Casimir bounds for Cu₆Mn₃ as a 9-site fragment of the face-centred cubic lattice

Sites 1, 2, 4, 6, 7, 8 are Cu²⁺ (s = 1/2); sites 3, 5, 9 are Mn²⁺ (s = 5/2). H = Σ J Sᵢ·Sⱼ over 18 bonds (model values, cm⁻¹):
J = 30 on 1–5, 2–3, 2–5, 3–6, 4–5, 5–6, 5–7, 5–8, 7–9, 8–9
J = −20 on 1–2, 1–4, 1–6, 2–6, 4–7, 4–8, 6–8, 7–8
Bound E₀, the lowest of its 13,824 energies, by splitting H into solvable pieces.

Bounds are rounded outwards (lower ones down, upper ones up). Gaps, the slack and its shares come from the printed numbers.

If H is a sum of pieces, E₀ is at least the sum of their lowest eigenvalues. S(A) sums the spins on the sites A, so S(A)² = Σ s(s+1) + 2Σ Sᵢ·Sⱼ. Two such spins of sizes a and b, coupled to c (written a ⊗ b → c), have S(A)·S(B) = [c(c+1) − a(a+1) − b(b+1)]/2. Images are under (1 4)(2 7)(3 9)(6 8).

Minimizing each bond, E₀ ≥ −8×20×(1/2)×(1/2) − 10×30×(1/2)×(5/2 + 1) = −565. That would need S₂·S(3,5) = −2×1.75 = −3.5, below its minimum −3.

A star is a site with some of its neighbours. A linear program shares the couplings among stars:
  30 S₂·S(3,5) ≥ −30×(1/2)×(5 + 1) = −90; likewise S₇·S(5,9)
  30 S₅·S(1,4) ≥ −30×1×(5/2 + 1) = −105
  30 S₆·S(3,5) ≥ −30×(1/2)×(5 + 1) = −90; likewise S₈·S(5,9)
  −20 S₁·S₂ ≥ −20×(1/2)×(1/2) = −5; likewise S₄·S₇
  −20 S₁·S₄ ≥ −20×(1/2)×(1/2) = −5
  −20 S₁·S₆ ≥ −20×(1/2)×(1/2) = −5; likewise S₄·S₈
  −20 S₂·S₆ ≥ −20×(1/2)×(1/2) = −5; likewise S₇·S₈
  −20 S₆·S₈ ≥ −20×(1/2)×(1/2) = −5
So E₀ ≥ −2×90 − 105 − 2×90 − 2×5 − 5 − 2×5 − 2×5 − 5 = −505. Triangles and tetrahedra such as S(1,2,5,6)² gain nothing. Bicliques such as S(1,5)·S(2,4,6) gain nothing.

Any state's mean energy bounds E₀ from above. A collinear state with 3, 5, 9 down satisfies every bond and gives −10×37.5 − 8×5 = −415. In a coupled state Sᵢ acts as gᵢS(A) (projection theorem), with g = 1 at first. Joining A to B adds the energy K times the product S(A)·S(B), where K = Σ J gᵢgⱼ over the bonds between them:
  Align S(1,4,7,8) to 2: g = 1/4, inner bonds −4×20×0.25 = −20.
  Align S(2,6) to 1: g = 1/2, inner bonds −20×0.25 = −5.
  Align S(5,9) to 5: g = 1/2.
  S(1,4,7,8) with S(5,9), 2 ⊗ 5 → 3: product (12 − 6 − 30)/2 = −12, K = 6×30×(1/4)×(1/2) = 22.5, energy −270; g scales by (6 − 12)/12 = −1/2 and 3/2.
  S(1,4,5,7,8,9) with S₃, 3 ⊗ 5/2 → 11/2: product (35.75 − 12 − 8.75)/2 = 7.5, K = 0, energy 0; g scales by (12 + 7.5)/35.75 = 6/11 and 5/11.
  S(1,3,4,5,7,8,9) with S(2,6), 11/2 ⊗ 1 → 9/2: product (24.75 − 35.75 − 2)/2 = −6.5, K = −3×20×(−3/44)×(1/2) + 2×30×(5/11)×(1/2) + 2×30×(9/22)×(1/2) = 615/22, energy −7995/44.
So E₀ ≤ −20 − 5 − 270 − 7995/44 = −20975/44, with S = 9/2.

method | certified E₀ | relative gap to −491.01
18 bonds | ≥ −565.00 | 15%
+ 155 stars | ≥ −505.00 | 2.8%
+ 14 triangles and tetrahedra | ≥ −505.00 | 2.8%
+ 27 bicliques | ≥ −505.00 | 2.8%
+ mixtures of S(A)², S(B)², S(A)·S(B) (0.4 s) | ≥ −505.00 | 2.8%
SDP, ⟨O†O⟩ ≥ 0 for O linear in the spins (20 moments, <0.1 s) | ≥ −888.53 | 81%
SDP, O quadratic (264 moments, 0.2 s) | ≥ −491.93 | 0.19%
collinear | ≤ −415.00 | 15%
coupled | ≤ −476.70 | 2.9%
diagonalization (blocks ≤ 296, 0.1 s) | −491.02 to −491.01 | 0

Uncertified ⟨Sᵢ·Sⱼ⟩, averaged over images, in the ground state (coupled state in brackets): 0.24 (0.24) on 1–2, 0.25 (0.25) on 1–4, −1.67 (−1.50) on 1–5, 0.24 (0.24) on 1–6, −1.51 (−1.49) on 2–3, −1.43 (−1.41) on 2–5, 0.25 (0.25) on 2–6, −1.50 (−1.49) on 3–6, −1.44 (−1.41) on 5–6, 0.22 (0.22) on 6–8. The last split's slack, −491.01 + 505 = 13.99, divides among its pieces by how far their means in that state (from unrounded correlations) exceed their minima:
piece | mean | minimum | share with images
30 S₅·S(1,4) | −100.0 | −105 | 36%
30 S₆·S(3,5) | −88.15 | −90 | 26%
30 S₂·S(3,5) | −88.23 | −90 | 25%
−20 S₆·S₈ | −4.41 | −5 | 4%
−20 S₁·S₂ | −4.71 | −5 | 4%
−20 S₁·S₆ | −4.73 | −5 | 4%
−20 S₁·S₄ | −4.989 | −5 | <0.5%
−20 S₂·S₆ | −4.999 | −5 | <0.5%
Rounding makes the shares total 99%.

Diagonalization finds S = 9/2 for the ground state. It puts other total spins, led by 7/2, above −474.47, so at least 16.54 cm⁻¹ higher.